The Hartree–Fock weight in 2,2′-bipyrrole, from energy moments

2,2′-Bipyrrole, C₈H₈N₂, has the SMILES c1c[nH]c(-c2ccc[nH]2)c1, whose order numbers its heavy atoms. It is held planar, with these (y, z) in Å and their images under (y, z) → (−y, −z): C1 (−0.66, −2.91), C2 (0.71, −2.85), N3 (1.07, −1.53), C4 (−0.05, −0.72), C6 (1.15, 1.58). Hydrogens lie on the outer bisectors, with C–H = 1.09 Å and N–H = 1.01 Å. Ĥ is the Coulomb Hamiltonian of 8 of its 12 valence π electrons (62 electrons in all are frozen) in 8 orbitals: π₃² π₄² π₅² π₆² of Hartree–Fock (RHF) in 6-31G, and the 4 virtual π combinations closest to the STO-3G space. Its rounded integrals define a finite-basis problem, not the continuum one. Energies are in mEh, with totals counted from E(RHF) = −416.309 Eh. The Fock levels are π₃ −355 (17% each on C4 and C5), π₄ −351, π₅ −344 (24% each on C1 and C7), π₆ −247 (18% each on C2 and C8), π₇ 211 (15% each on C10 and C6), π₈ 322 (20% each on C2 and C8), π₉ 349 (23% each on C1 and C7) and π₁₀ 414 (25% each on C4 and C5). Percentages are uncertified weights of orbitals on atoms and, below, of vectors in excitations i → a of the RHF determinant (only the largest are listed).

ψ is the lowest of 900 ¹Ag states (in C₂h), with energy E₀. Bound w = |⟨Φ|ψ⟩|², for the RHF determinant Φ, from its Lanczos coefficients a_k (diagonal) and b_k, which encode its energy moments, and a sharp floor under the second level. Bounds are rounded outwards. Widths are taken from the printed bounds; other table entries, intermediate steps and diagnostics use unrounded values.

As exceptions, (V/D)², the share of the variance and the share of the slack come from the printed numbers.

The second ¹Ag level (36% π₅ → π₇), rounded down, is β = 229. A verified Cholesky factorization of Ĥ − β plus a rank-one term proves that only ψ lies below it (this step needs the whole matrix, and is not timed below). So w is Φ's whole weight below 229. These are the heaviest excitations in ψ, each with the norm V and mean energy D of its part of ĤΦ, and the first-order weight (V/D)² (all uncertified):
excitation | coupling V | energy D | (V/D)² | weight in ψ
π₆² → π₇² | 45 | 528 | 0.0073 | 0.0082
π₃ π₆ → π₇ π₁₀ | 65 | 921 | 0.0050 | 0.0071
π₄ π₆ → π₇ π₉ | 53 | 815 | 0.0042 | 0.0057
π₅ π₆ → π₇ π₈ | 49 | 782 | 0.0039 | 0.0056
π₄ π₅ → π₈ π₉ | 62 | 1204 | 0.0027 | 0.0050

Their V² make up 26% of the variance, b₁² = 243.30². With a₁ = 0, Cantelli's inequality gives w ≥ 229²/(229² + 243.30²) ≈ 0.469. Next, a₂ = 884.12, so the Ritz values are 442.06 ∓ √(442.06² + 243.30²) = −62.53 and 946.65. As E₀ is below the first, averaging (Ĥ − 946.65)² in Φ gives w ≤ (243.30² + 946.65²)/1009.18² ≈ 0.939 (Gauss). For the other side, the pivots of the Lanczos matrix minus β start from d₁ = −229, with d₂ = 884.12 − 229 + 243.30²/229 = 913.6. Closing the chain with a* = β + b₂²/d₂ = 229 + 372.77²/913.6 = 381.1 makes β an eigenvalue, with the levels −87.7, 229 and 1123.9 (Gauss–Radau) and the lowest eigenvector (1, −0.3603, 0.2865). No spectrum with these moments has less weight below β (Chebyshev–Markov–Stieltjes), so w ≥ 1/(1 + 0.3603² + 0.2865²) ≈ 0.825.

Repeating this for 8 steps (2 ms to find a_k and b_k), the lowest levels also enclose E₀ (Lehmann, Ritz). The last column uses the uncertified w = 0.91333:
k | a_k | b_k | d_k | a* | E₀ ≥ | E₀ ≤ | w ≥ | w ≤ | width/(1 − w)
1 | 0 | 243 | −229 | −29 | −258.5 | 0 | 0.469 | 1 | 6.1
2 | 884 | 373 | 914 | 381 | −87.7 | −62.5 | 0.825 | 0.939 | 1.3
3 | 1402 | 603 | 1021 | 585 | −73.4 | −68.9 | 0.894 | 0.922 | 0.32
4 | 1566 | 714 | 980 | 750 | −71.3 | −70.2 | 0.9080 | 0.9161 | 0.093
5 | 1813 | 730 | 1064 | 729 | −70.77 | −70.51 | 0.9119 | 0.9143 | 0.028
6 | 1790 | 855 | 1061 | 919 | −70.660 | −70.589 | 0.91294 | 0.91370 | 0.0088
7 | 1767 | 775 | 848 | 937 | −70.637 | −70.615 | 0.91320 | 0.91346 | 0.0030
8 | 1831 | 711 | 894 | 795 | −70.6289 | −70.6235 | 0.913294 | 0.913371 | 0.00089

At k = 3, 69% of the slack is in the lower bound, whose spectrum puts 0.045 at 229. The true second level has 6.5×10⁻⁶, and the heaviest excited levels have 0.0066 at 426 (29% π₆² → π₇²), 0.011 at 552 (19% π₃ π₆ → π₇ π₈) and 0.0062 at 648 (11% π₆² → π₈²), uncertified. Lowering β to 79 or −11 would leave w ≥ 0.839 or 0.597. Knowing E₀ = −70.63 would give Eckart's w ≥ 229/299.63 ≈ 0.764, and Gordon's w ≤ 1/(1 + (70.63/243.30)²) ≈ 0.923, and then [0.898, 0.916] at k = 2, [0.9106, 0.9139] at k = 3 and [0.91270, 0.91348] at k = 4.